A wire network of six cells at flux 2/5 per square

· · 1 ·
2 2 3 3
4 4 3 ·
4 · 5 6

Equal digits mark the unit squares of one cell, and thin wires follow the cells' outlines. With f = 2/5 flux quanta per square, bound the lowest eigenvalue λ of (−i d/ds − a)², where a is the vector potential along a wire and junctions are Kirchhoff. In a superconductor, λ sets the Little–Parks shift of Tc.

Bounds are rounded outwards (lower ones down, upper ones up). Percentages come from the printed bounds.

From the picture's lower left corner, the junctions are at A(2, 3), B(3, 3), C(0, 2), D(2, 2), E(2, 1), F(3, 1), G(3, 0). A ring of length P whose flux is δ from an integer costs at least (2πδ/P)². Share out each wire's kinetic energy among rings:

cells enclosed | wires | P | flux | level | share | share×level ≥
1 | AB AB′ | 4 | 2/5 | π²/25 | 1/6 | 0.0657
2 | AC AD CD | 6 | 4/5 | π²/225 | 1/3 | 0.0146
4 | CD CE DE | 8 | 6/5 | π²/400 | 1/3 | 0.0082
5 | EF EG FG | 4 | 2/5 | π²/25 | 1/6 | 0.0657
6 | FG FG′ | 4 | 2/5 | π²/25 | 1/6 | 0.0657
1, 3 | AB′ AD BF DE EF | 10 | 8/5 | 4π²/625 | 1/6 | 0.0105
3, 4 | AB AD BF CD CE EF | 14 | 12/5 | 4π²/1225 | 1/6 | 0.0053
3, 5 | AB AD BF DE EG FG | 10 | 8/5 | 4π²/625 | 1/6 | 0.0105
2, 3, 4, 5 | AB AC BF CE EG FG | 16 | 18/5 | π²/400 | 1/2 | 0.0123

No wire's shares may exceed 1 in all, and each wire collects share×level from every ring through it. The phase θ is for later.

wire | cells beside it | ℓ | θ = 2πf∫x dy | share used | cost per probability
AB | 1, 3 | 1 | 0 | 1 | 0.0657 + 0.0053 + 0.0105 + 0.0123 = 0.0938
AB′ | 1 | 3 | −4π/5 | 1/3 | 0.0657 + 0.0105 = 0.0762
AC | 2 | 3 | 0 | 5/6 | 0.0146 + 0.0123 = 0.0269
AD | 2, 3 | 1 | −8π/5 | 5/6 | 0.0146 + 0.0105 + 0.0053 + 0.0105 = 0.0409
BF | 3 | 4 | −28π/5 | 1 | 0.0105 + 0.0053 + 0.0105 + 0.0123 = 0.0386
CD | 2, 4 | 2 | 0 | 5/6 | 0.0146 + 0.0082 + 0.0053 = 0.0281
CE | 4 | 5 | 4π/5 | 1 | 0.0082 + 0.0053 + 0.0123 = 0.0258
DE | 3, 4 | 1 | −8π/5 | 2/3 | 0.0082 + 0.0105 + 0.0105 = 0.0292
EF | 3, 5 | 1 | 0 | 1/2 | 0.0657 + 0.0105 + 0.0053 = 0.0815
EG | 5 | 2 | −8π/5 | 5/6 | 0.0657 + 0.0105 + 0.0123 = 0.0885
FG | 5, 6 | 1 | −12π/5 | 1 | 0.0657 + 0.0657 + 0.0105 + 0.0123 = 0.1542
FG′ | 6 | 3 | −16π/5 | 1/6 | 0.0657

The cheapest wire bounds the whole, so λ ≥ 0.0258, set by CE. From above, London's trial state has constant modulus. If its phase winds (0, 1, 1, 1, 1, 0) times around the cells, its loop currents 2πj obey Kirchhoff's equations, with lengths as resistances and winding − flux as the source:

4j₁ − j₃ = −2/5
6j₂ − j₃ − 2j₄ = 1 − 4/5
−j₁ − j₂ + 8j₃ − j₄ − j₅ = 1 − 6/5
−2j₂ − j₃ + 8j₄ = 1 − 6/5
−j₃ + 4j₅ − j₆ = 1 − 2/5
−j₅ + 4j₆ = −2/5

Thus j ≈ (−0.105569, 0.022210, −0.022275, −0.022232, 0.127393, −0.068152), and Σj×(right side) ≈ 0.15927. Times 4π², over the total length 27, this gives λ ≤ 0.2329. The windings (0, 1, 1, 1, 0, 1) give the next-lowest value, 0.2542.

Solving on each wire gives an exact count. The levels below k² number Σ⌊kℓ/π⌋ plus the negative pivots of the Hermitian matrix with diagonal Σ cot kℓ and off-diagonals −Σexp(iθ)/sin kℓ.

Here every kℓ is below π, so only the pivots count.

k | pivots, A to G | count
0.3305 | 7.14, 3.13, 1.61, 3.20, 1.65, 0.297, 0.235 | 0
0.3306 | 7.14, 3.13, 1.61, 3.20, 1.64, 0.267, −0.206 | 1

The count gives 0.109230 ≤ λ ≤ 0.109297. The rings reach 24% of that upper bound, and London's exceeds it by 113%.

The three methods at this and other fields:

flux f | rings' bound, best shares | λ | London's bound | windings
1/16 | 0.0178 | 0.0356 to 0.0357 | 0.0365 | (0, 0, 0, 0, 0, 0)
1/8 | 0.0452 | 0.0999 to 0.1000 | 0.116 | (0, 0, 1, 0, 0, 0)
3/16 | 0.0598 | 0.115 to 0.116 | 0.123 | (0, 0, 1, 1, 0, 0)
1/4 | 0.0420 | 0.123 to 0.124 | 0.147 | (0, 0, 1, 1, 0, 0)
3/8 | 0.0195 | 0.105 to 0.106 | 0.224 | (0, 1, 1, 1, 0, 0)
2/5 | 0.0269 | 0.109230 to 0.109297 | 0.233 | (0, 1, 1, 1, 1, 0)
1/2 | 0.0645 | 0.145 to 0.146 | 0.295 | (0, 1, 2, 1, 0, 1)